The lowest band of a two-dimensional electron in a reversing magnetic field

H = −∂²/∂x² + (−i∂/∂y − A(x))² + V(x) acts in the continuum plane. The field B = A′ is −2 for x < 0, −2 for 0 < x < 1.5 and 1 for x > 1.5, and A(0) = 0. V is −0.5 for 0 < x < 1.5, and otherwise 0. Enclose E, the bottom of the spectrum.

Bounds are rounded outwards (lower ones down, upper ones up), and the least values of G and the parabolas' minima are rounded down. Gaps come from the printed numbers.

Here A = −2x, −2x and x − 4.5 in turn. For ψ = e^(iky)f(x), the potential for f is (A − k)² + V, with lowest level E(k). The commutator of the two velocities gives H ≥ −B + V ≥ −1. Keeping some kinetic energy, H ≥ −0.9975∂²/∂x² − 0.05B + V, a potential with steps 0.1, −0.4 and −0.05 whose spectrum starts above −0.071.

From above, take f = 9 + 16x − 4x² on −0.5 < x < 4.5, and 0 elsewhere.
x | ∫f² | ∫f′² | ∫Af² | ∫A²f²
−0.5 to 0 | 214/15 | 488/3 | 221/60 | 158/105
0 to 1.5 | 2574/5 | 168 | −19359/20 | 74358/35
1.5 to 4.5 | 5688/5 | 336 | −2268 | 34992/7
The best k is ⟨A⟩ ≈ −1.93936, with energy 0.4000 + 4.2749 − 3.7611 − 0.1544 (the last from V), so E ≤ 0.760.

At k = −2.1, for any continuous F, expanding ∫(f′ + Ff)² ≥ 0 bounds E(k) by the least of G = F′ − F² + (A + 2.1)² + V.
x | F | G | least
below 0 | −2.38 + 1.8x | 0.5456 + 0.168x + 0.76x² | 0.536
0 to 0.25 | −2.38 + 2.28x | 0.5256 + 2.4528x − 1.1984x² | 0.525
0.25 to 0.5 | −2.25 + 1.76x | 0.6075 − 0.48x + 0.9024x² | 0.543
0.5 to 0.75 | −2.21 + 1.68x | 0.7059 − 0.9744x + 1.1776x² | 0.513
0.75 to 1 | −2.12 + 1.56x | 0.9756 − 1.7856x + 1.5664x² | 0.517
1 to 1.25 | −1.88 + 1.32x | 1.6956 − 3.4368x + 2.2576x² | 0.516
1.25 to 1.5 | −1.38 + 0.92x | 2.9256 − 5.8608x + 3.1536x² | 0.527
1.5 to 1.75 | −0.12 + 0.08x | 5.8256 − 4.7808x + 0.9936x² | 0.502
1.75 to 2 | −0.61 + 0.36x | 5.7479 − 4.3608x + 0.8704x² | 0.507
2 to 2.25 | −1.01 + 0.56x | 5.2999 − 3.6688x + 0.6864x² | 0.520
2.25 to 2.5 | −1.28 + 0.68x | 4.8016 − 3.0592x + 0.5376x² | 0.513
2.5 to 2.75 | −1.48 + 0.76x | 4.3296 − 2.5504x + 0.4224x² | 0.510
2.75 to 3 | −1.59 + 0.8x | 4.0319 − 2.256x + 0.36x² | 0.503
3 to 3.25 | −1.71 + 0.84x | 3.6759 − 1.9272x + 0.2944x² | 0.522
3.25 to 3.5 | −1.71 + 0.84x | 3.6759 − 1.9272x + 0.2944x² | 0.521
above 3.5 | −1.92 + 0.9x | 2.9736 − 1.344x + 0.19x² | 0.596
So E(−2.1) ≥ 0.502, against an uncertified estimate of 0.638.

Outside −7 ≤ k ≤ 4, |A − k| ≥ 4 for 0 ≤ x ≤ 1.5. Any zero of A − k then has 2.5 magnetic lengths of uniform field on each side. Cut out with Neumann ends, that oscillator starts above 0.98|B|, and the potential is higher everywhere else, so E(k) ≥ 0.98. In between, E(k) − k² is a minimum of functions linear in k, so it's concave and lies above its chords. Fine step potentials bound E(k) at each node:
k | E(k) ≥ | parabola below E back to the last node (rounded) | its minimum
−7 | 21.099 | – | –
−3 | 1.192 | k² + 5.0233k + 7.2618 | 1.192 at −3
−2.2 | 0.643 | k² + 4.5138k + 5.7333 | 0.639 at −2.26
−2.1 | 0.637 | k² + 4.2400k + 5.1310 | 0.636 at −2.12
−2 | 0.643 | k² + 4.1600k + 4.9630 | 0.636 at −2.08
−1.7 | 0.718 | k² + 3.9500k + 4.5430 | 0.642 at −1.98
−1 | 0.962 | k² + 3.0486k + 3.0106 | 0.687 at −1.52
0 | 0.999 | k² + 1.0370k + 0.9990 | 0.730 at −0.52
1 | 0.999 | k² − 1.0000k + 0.9990 | 0.749 at 0.50
1.8 | 0.999 | k² − 2.8000k + 2.7990 | 0.839 at 1.40
2.5 | 0.999 | k² − 4.3000k + 5.4990 | 0.876 at 2.15
3.2 | 0.999 | k² − 5.7000k + 8.9990 | 0.876 at 2.85
4 | 0.999 | k² − 7.2000k + 13.7990 | 0.839 at 3.60
The weakest stretch, −2.2 to −2.1, gives E ≥ 0.636.

Finite elements at k = −2.106 give E ≤ 0.63785. Adding nodes where the bound is weakest, with each E(k) bounded to five places:
nodes | weakest k | lower | gap/max abs(B) | seconds
2 | −0.59 | −21 | 11 | 0.8
4 | 2.50 | −1.3 | 0.97 | 1
7 | 1.75 | 0.43 | 0.10 | 2
11 | −2.23 | 0.593 | 0.022 | 3
15 | −2.11 | 0.63771 | 7.0e-5 | 5
With 15 nodes, the parabolas stay above the unrounded upper bound outside [−2.2, −2.08], so any minimizing k lies there.

At k = −2.106, ⟨x⟩ ≈ 1.88, ⟨(A − k)²⟩ ≈ 0.400 and E″ ≈ 1.2, and the regions hold 0.0037, 0.3387 and 0.6576 of the state (uncertified). The band dips at least 0.362 below the bulk Landau level 1.